Glauber dynamics of a lattice gas on the square bilayer

Every site of the square bilayer (each site has 4 in-plane bonds and 1 interlayer bond) has a particle (●) or none (○). A configuration's weight has a factor 3/2 per in-plane bond with both ends occupied, 1/3 per interlayer bond with both ends occupied and 1/4 per particle. At rate 1 each site is redrawn given the rest. Bound the generator's least nonzero decay rate Δ, for all large periodic systems whose sides are multiples of 6 cells.

All bounds and ranges are rounded outwards (lower limits down, upper ones up). The percentage width comes from the printed bounds.

Dobrushin's bound. A one-site difference between two coupled copies heals at rate 1. It spreads to a neighbour no faster than its influence, the total variation by which it changes that neighbour's law. So Δ ≥ 1 − Σ influence. Throughout, outside neighbours are treated as independent, even if shared or adjacent, which only adds cases. A site's law, as one neighbour (the partner) changes, with one row for each value of its odds:
other neighbours | odds ●:○ without the partner | P(●) if the partner is ●, ○ | influence (decimals rounded up)
in-plane bond:
in-plane ●●●, interlayer ● | 9:32 | 27/91, 9/41 | 288/3731
in-plane ●●●, interlayer ○ | 27:32 | 81/145, 27/59 | 864/8555
in-plane ●●○, interlayer ● | 3:16 | 9/41, 3/19 | 48/779
in-plane ●●○, interlayer ○ | 9:16 | 27/59, 9/25 | 144/1475
in-plane ●○○, interlayer ● | 1:8 | 3/19, 1/9 | 8/171
in-plane ●○○, interlayer ○ | 3:8 | 9/25, 3/11 | 24/275
in-plane ○○○, interlayer ● | 1:12 | 1/9, 1/13 | 4/117
in-plane ○○○, interlayer ○ | 1:4 | 3/11, 1/5 | 4/55
interlayer bond:
in-plane ●●●● | 81:64 | 27/91, 81/145 | 0.2620
in-plane ●●●○ | 27:32 | 9/41, 27/59 | 576/2419
in-plane ●●○○ | 9:16 | 3/19, 9/25 | 96/475
in-plane ●○○○ | 3:8 | 1/9, 3/11 | 16/99
in-plane ○○○○ | 1:4 | 1/13, 1/5 | 8/65
With the largest influences rounded up, 1 − (4·0.101 + 1·0.262) gives Δ ≥ 0.334.

Pairs. Minus the generator is a sum H of projectors hₓ = 1 − (conditional average over site x), which commute unless adjacent, so H² ≥ H + Σ{h,h′} over bonds. Also {h,h′} ≥ −c(h + h′), with c the two sites' maximal correlation given the rest. The largest distinct values:
bond | their odds without each other | joint weights | c²
in-plane | 27:32, 27:32 | [[2187,1728], [1728,2048]] | 1492992²/(3915·3776·3915·3776) = 0.0102
interlayer | 81:64, 81:64 | [[2187,5184], [5184,4096]] | 0.0686
So the largest c on each bond equals the largest influence, and this gains nothing on Dobrushin.

The coefficient of h may depend on the other sites, which h leaves alone. An exact check shows {h,h′} + ah + a′h′ ≥ 0 with these a, listed by the site's odds without its partner, for partner ●, ○:
in-plane bond: 9:32 → 0.04, 0.1; 27:32 → 0.08, 0.16; 3:16 → 0.03, 0.08; 9:16 → 0.06, 0.14; 1:8 → 0.02, 0.06; 3:8 → 0.03, 0.12; 1:12 → 0, 0.06; 1:4 → 0.02, 0.1
interlayer bond: 81:64 → 0.36, 0.2; 27:32 → 0.35, 0.2; 9:16 → 0.34, 0.17; 3:8 → 0.34, 0.14; 1:4 → 0.28, 0.11
Over its bonds, a site's a add up, for example, to 0.1 + 3·0.03 + 0.35 = 0.54 amid in-plane ●●●○, interlayer ●; 2·0.08 + 2·0.02 + 0.34 = 0.54 amid in-plane ●●○○, interlayer ●; 0.16 + 3·0.06 + 0.2 = 0.54 amid in-plane ●●●○, interlayer ○; 2·0.14 + 2·0.03 + 0.17 = 0.51 amid in-plane ●●○○, interlayer ○; 3·0.06 + 0 + 0.34 = 0.52 amid in-plane ●○○○, interlayer ●; 3·0.12 + 0.02 + 0.14 = 0.52 amid in-plane ●○○○, interlayer ○; 4·0.1 + 0.11 = 0.51 amid in-plane ○○○○, interlayer ○. The largest possible sum is 0.54, so Δ ≥ 0.46.

Clusters. A semidefinite program shares the products in H² among the bonds and the connected sets of k sites, so that each set's Σb{h,h′} + Σah is ≥ 0 for every boundary. Then Δ ≥ 1 − Σa, summed over the sets that contain a site.
k | shapes | boundary cases | Δ ≥ (each a constant) | Δ ≥ (each a depends on the neighbours) | unknowns in the latter | seconds
2 | 2 | 51 | 0.334 | 0.495 | 26 | 0.04
3 | 2 | 427 | 0.362 | 0.515 | 107 | 0.8
4 | 7 | 4042 | 0.385 | 0.526 | 299 | 48
Without the positive products of non-neighbours, k = 4 gives 0.524.

Upper bound. Δ ≤ ⟨H²⟩/⟨H⟩ for any test function. Take Σεₓuₓ, with u = 1, 0 on ●, ○ and ε changing sign across interlayer bonds only. With dₓ = hₓuₓ, the ratio is 1 + 2Σ_bonds Re(ε*ε′)⟨dd′⟩/Σ_sites |ε|²⟨d²⟩. Each average lies between its extremes over all boundary conditions of a surrounding patch:
patch | ⟨d²⟩ | ⟨dd′⟩ in-plane | ⟨dd′⟩ interlayer | Δ ≤
10 sites (0.02 s) | 0.14 to 0.198 | −0.0167 to −0.0079 | 0.0251 to 0.0337 | 0.714
14 sites (0.04 s) | 0.155 to 0.187 | −0.0158 to −0.0095 | 0.0256 to 0.0316 | 0.660
20 sites (0.7 s) | 0.16 to 0.18 | −0.0143 to −0.0112 | 0.0263 to 0.0293 | 0.605
Per cell, the last is 1 + (−8·0.0112 − 2·0.0263)/(2·0.18). So 0.526 ≤ Δ ≤ 0.605, a width of 13% of the upper bound.